A parabolic quantum dot with Rashba coupling in a magnetic field

An electron in the continuum plane has H = ½π² + 2r² + (σ_xπ_y − σ_yπ_x) − 0.25σ_z, with π = p + 1.5(−y, x) for a field B = 3, Pauli matrices σ and ħ = m = e = 1. Enclose E, the second level with J = L_z + σ_z/2 = −5/2.

Bounds, including intermediate ones, are rounded outwards (lower ones down, upper ones up). Relative gaps and percentages come from the printed numbers.

The Fock–Darwin frequencies are Ω = √(4 + 2.25) = 2.5 and Ω ± B/2 = 4 and 1. With n₊ and n₋ circular quanta, L_z = n₊ − n₋ and the energy is 2.5 + 4n₊ + n₋ − 0.25σ_z. The coupling raises n₊ while turning ↑ to ↓, with the squared element (1·4)²(n₊ + 1)/2.5 = 6.4(n₊ + 1), and raises n₋ while turning ↓ to ↑, with 0.4(n₋ + 1). The sector is a chain with energies aᵢ and bonds bᵢ from i to i + 1:
i | n₊, n₋, spin | aᵢ | bᵢ²
0 | 0, 2, ↓ | 4.75 | 1.2
1 | 0, 3, ↑ | 5.25 | 6.4
2 | 1, 3, ↓ | 9.75 | 1.6
3 | 1, 4, ↑ | 10.25 | 12.8
4 | 2, 4, ↓ | 14.75 | 2
5 | 2, 5, ↑ | 15.25 | 19.2
6 | 3, 5, ↓ | 19.75 | 2.4
7 | 3, 6, ↑ | 20.25 | 25.6

Cutting the chain gives upper bounds. For lower bounds, Cauchy–Schwarz trades each bond b of the tail for shifts −w and −b²/w of its two sites. If the tail then stays above ε, there are at most as many levels below ε as negative pivots dᵢ = aᵢ − ε − bᵢ²/dᵢ₊₁.

Keep 3 sites, with w alternating between 0.48 and 1.5 from b₂ on. Site 3 becomes 10.25 − 1.5 − 1.6/0.48 ≥ 5.416, and site 4 becomes 14.75 − 0.48 − 12.8/1.5 ≥ 5.736. Every two sites these rise by 4.2 and 0.73. At ε = 5.410:
  d₂ = 4.34 − 0.48 ≈ 3.86
  d₁ = −0.16 − 6.4/3.86 ≈ −1.818031
  d₀ = −0.66 + 1.2/1.818031 ≈ 0.000055
With one negative pivot, E ≥ 5.410. The plain cut at ε = 5.457 has
  d₂ = 4.293
  d₁ = −0.207 − 6.4/4.293 ≈ −1.6978
  d₀ = −0.707 + 1.2/1.6978 ≈ −0.00020
With two negative pivots, E ≤ 5.457.

Keep 6 sites, with w alternating between 1.4 and 0.18 from b₅ on. Site 6 becomes 19.75 − 0.18 − 19.2/1.4 ≥ 5.855714, and site 7 becomes 20.25 − 1.4 − 2.4/0.18 ≥ 5.516666. Every two sites these rise by 0.43 and 2.8. At ε = 5.411453:
  d₅ = 9.838547 − 1.4 ≈ 8.438547
  d₄ = 9.338547 − 2/8.438547 ≈ 9.101539373
  d₃ = 4.838547 − 12.8/9.101539373 ≈ 3.432191495
  d₂ = 4.338547 − 1.6/3.432191495 ≈ 3.872372545
  d₁ = −0.161453 − 6.4/3.872372545 ≈ −1.81418654
  d₀ = −0.661453 + 1.2/1.81418654 ≈ 0.00000048
With one negative pivot, E ≥ 5.411453. The plain cut at ε = 5.411525 has
  d₅ = 9.838475
  d₄ = 9.338475 − 2/9.84 ≈ 9.135
  d₃ = 4.838475 − 12.8/9.135 ≈ 3.4373
  d₂ = 4.338475 − 1.6/3.4373 ≈ 3.8729934
  d₁ = −0.161525 − 6.4/3.8729934 ≈ −1.8139936
  d₀ = −0.661525 + 1.2/1.8139936 ≈ −0.0000012
With two negative pivots, E ≤ 5.411525.

In exact arithmetic, with gaps relative to the oscillator energy 2.5:
sites | first w | lower | upper | relative gap | seconds
2 | 1.7 | 5.39 | 6.13 | 0.30 | 0.04
3 | 0.48 | 5.410 | 5.457 | 0.019 | 0.04
4 | 1.5 | 5.410 | 5.426 | 0.0064 | 0.04
5 | 0.24 | 5.41144 | 5.41194 | 2.0e-4 | 0.04
6 | 1.4 | 5.411453 | 5.411525 | 2.9e-5 | 0.04
8 | 1.4 | 5.411455912 | 5.411456007 | 3.8e-8 | 0.04

The eigenstate's weights on sites 0 to 5 are about 0.6474, 0.2360, 0.1007, 0.0137, 0.0021 and 5.9e-5 (uncertified). They give ⟨σ_z⟩ ≈ −0.500. Second-order perturbation theory from site 1 gives 5.25 + 1.2/0.5 − 6.4/4.5 ≈ 6.228, which is above the best upper bound by 33% of 2.5.

The lowest level at six values of J:
J | without the coupling | lower | upper
3/2 | 6.25 | 4.25586 | 4.25587
1/2 | 2.25 | 1.10064 | 1.10065
−1/2 | 2.75 | 1.75372 | 1.75373
−3/2 | 3.75 | 2.52904 | 2.52905
−5/2 | 4.75 | 3.34858 | 3.34859
−7/2 | 5.75 | 4.19320 | 4.19321
Of these, J = 1/2 is the lowest. Any other J has n₊ ≥ 2 or n₋ ≥ 4, so its quanta carry at least 4. Completing squares with a share 0.65 of that energy absorbs the coupling, and leaves at least 2.5 + 0.35·4 + min(−0.25 − 1.6/0.65, 0.25 − 0.4/0.65) ≥ 1.188, so J = 1/2 is the ground state.